TM gap above band 6 of a hexagonal photonic crystal of round rods, with plane group p6

Light in the plane of an infinite crystal obeys −∇²E = (2πν)² εE, for the field perpendicular to the plane, where ν is 1 over the vacuum wavelength. The cell is spanned by two unit vectors 120° apart. With centres in fractional coordinates, ε = 12 in discs of radius 0.05 centred at (0.1, 0.4), (0.3, 0.9), (0.4, 0.3), (0.6, 0.7), (0.7, 0.1) and (0.9, 0.6); and ε = 1 elsewhere. Bound max ν₆(k) and min ν₇(k) over the Brillouin zone.

Bounds, including that on |k|, are rounded outwards (lower ones down, upper ones up). So are the percentages that bound gap/midgap, which come from the printed bounds on ν.

Wave vectors are listed in the reciprocal basis, so exp(2πi G·r) is periodic for integers G = (h, j), and |G|² = (4/3)[h² + hj + j²]. The discs fill f = 6×π×0.05²/(√3/2) ≈ 0.05441 of the cell. So ε has mean 1.599 and Fourier coefficients 11 × f F S, where F = 2J₁(x)/x at x = 2π|G| × radius, and S is the mean of exp(−2πi G·r) over the centres. These are the first few, with each entry calculated from unrounded values:

G | G² | x | F | S | coefficient
(1, 0) | 4/3 | 0.36 | 0.984 | −0.103 | −0.061
(1, 1) | 4 | 0.63 | 0.951 | −0.333 | −0.190
(2, 0) | 16/3 | 0.73 | 0.936 | −0.064 | −0.036
(1, 2) | 28/3 | 0.96 | 0.889 | 0.873 | 0.464
(2, 1) | 28/3 | 0.96 | 0.889 | −0.333 | −0.177
(3, 0) | 12 | 1.09 | 0.859 | 0.270 | 0.139
(2, 2) | 16 | 1.26 | 0.815 | −0.206 | −0.101

Write [g] for a function's matrix in the kept plane waves. Ritz's method, with [ε], gives upper bounds. By Cauchy–Schwarz, multiplication by a positive g is at least the operator that is [1/g]⁻¹ on those waves and 0 on the rest. Apply that to g = c − ε, with a constant c > 12. The omitted waves then decouple and see ε = c. So replacing [ε] by c − [1/g]⁻¹ gives lower bounds, so long as each omitted wave has |k + G|² ≥ cν².

Symmetry and time reversal leave 1/6 of the zone, a triangle with corners Γ = (0, 0), K′ = (2/3, −1/3) and K = (1/3, 1/3). There |k| ≤ 0.6667, so c = (least omitted |G| − 0.6667)²/1.27², rounded down, serves up to ν = 1.27. Where a coarse search puts the edges:

waves | next G² | c | ν₆ at (5/12, −1/12) | ν₇ at Γ | time
13 | 16/3 | 1.67 | ≤ 1.046, no lower bound | ≤ 1.128, no lower bound | 3 ms
43 | 52/3 | 7.58 | ≤ 0.964, no lower bound | ≤ 1.121, no lower bound | 5 ms
121 | 48 | 24.3 | [0.849, 0.915] | [1.101, 1.117] | 27 ms
349 | 388/3 | 71 | [0.8949, 0.9022] | [1.1121, 1.1138] | 0.3 s

With 349 waves, the symmetry points and corners have:

k | vacuum ν² | ν₆ | ν₇
Γ | 0, 4/3 (×6) | [0.841, 0.848] | [1.112, 1.114]
M = (1/2, 0) | 1/3 (×2), 1 (×2), 7/3 (×4) | [0.893, 0.901] | [1.181, 1.185]
K′ | 4/9 (×3), 16/9 (×3), 28/9 (×6) | [0.880, 0.888] | [1.186, 1.190]

The quadratic form is convex in k. So on a triangle, the top Ritz value in the centre's six lowest states is greatest at a corner, and bounds ν₆ from above. Five triangles give ν₆ ≤ 0.918:

corners | its ν there
Γ, (1/3, −1/6), (1/6, 1/6) | 0.858, 0.914, 0.913
(1/6, 1/6), (1/3, −1/6), (1/3, 1/12) | 0.901, 0.906, 0.908
(1/6, 1/6), (1/3, 1/12), K | 0.909, 0.905, 0.904
(1/3, −1/6), (1/2, 0), K | 0.918, 0.909, 0.916
(1/3, −1/6), K′, (1/2, 0) | 0.916, 0.904, 0.913

For ν₇, take the lower-bound form, replace it by its tangent in k at the centre, and add a large penalty, of rank six, on its own six lowest states there. The least eigenvalue is then at most ν₇², and concave in k, so it's least at a corner. Five triangles give ν₇ ≥ 1.099:

corners | its ν there
Γ, (1/6, −1/12), (1/12, 1/12) | 1.103, 1.118, 1.118
(1/12, 1/12), (1/6, −1/12), (1/6, 1/6) | 1.124, 1.108, 1.142
(1/6, −1/12), (1/3, −1/6), (1/6, 1/6) | 1.117, 1.141, 1.127
(1/6, 1/6), (1/3, −1/6), K | 1.148, 1.099, 1.147
(1/3, −1/6), K′, K | 1.130, 1.143, 1.105

Now bisect the worst cell repeatedly, each half keeping its parent's bound if that is better.

triangles | max ν₆ ≤ | min ν₇ ≥ | gap/midgap ≥ | time
1 + 1 | 0.964 | 1.010 | 4.6% | 93 ms
5 + 5 | 0.918 | 1.099 | 17.9% | 0.5 s
20 + 20 | 0.908 | 1.112 | 20.1% | 1.9 s
80 + 20 | 0.903 | 1.112 | 20.7% | 3.5 s
240 + 20 | 0.903 | 1.112 | 20.7% | 7.4 s

So 0.903 < ν < 1.112 has no TM mode. Conversely ν₆ ≥ 0.8949 at (5/12, −1/12) and ν₇ ≤ 1.1138 at Γ, which encloses both edges and limits the ratio to 21.8%. Before rounding, the cutoff's uncertainty in those two levels makes up nearly all of the enclosures' combined width. The Ritz states of ν₆ at M = (1/2, 0) and ν₇ at Γ hold 82% and 8.8% of their electric energy where ε = 12.

TE modes fill this gap: band 3 runs from below 0.64 at K′ to above 1.052 at Γ and band 4 runs from below 0.97 at M = (1/2, 0) to above 1.218 at K′.

With 151 waves and other sizes:

radius | max ν₆ | min ν₇
0.035 | [0.985, 1.118] | [1.126, 1.139]
0.045 | [0.871, 0.969] | [1.107, 1.125]
0.055 | [0.804, 0.859] | [1.080, 1.106]
0.065 | [0.738, 0.778] | [1.044, 1.078]

Raising ε anywhere lowers every frequency, so 0.969 < ν < 1.08 stays free of TM modes even if each radius errs independently by up to 0.005.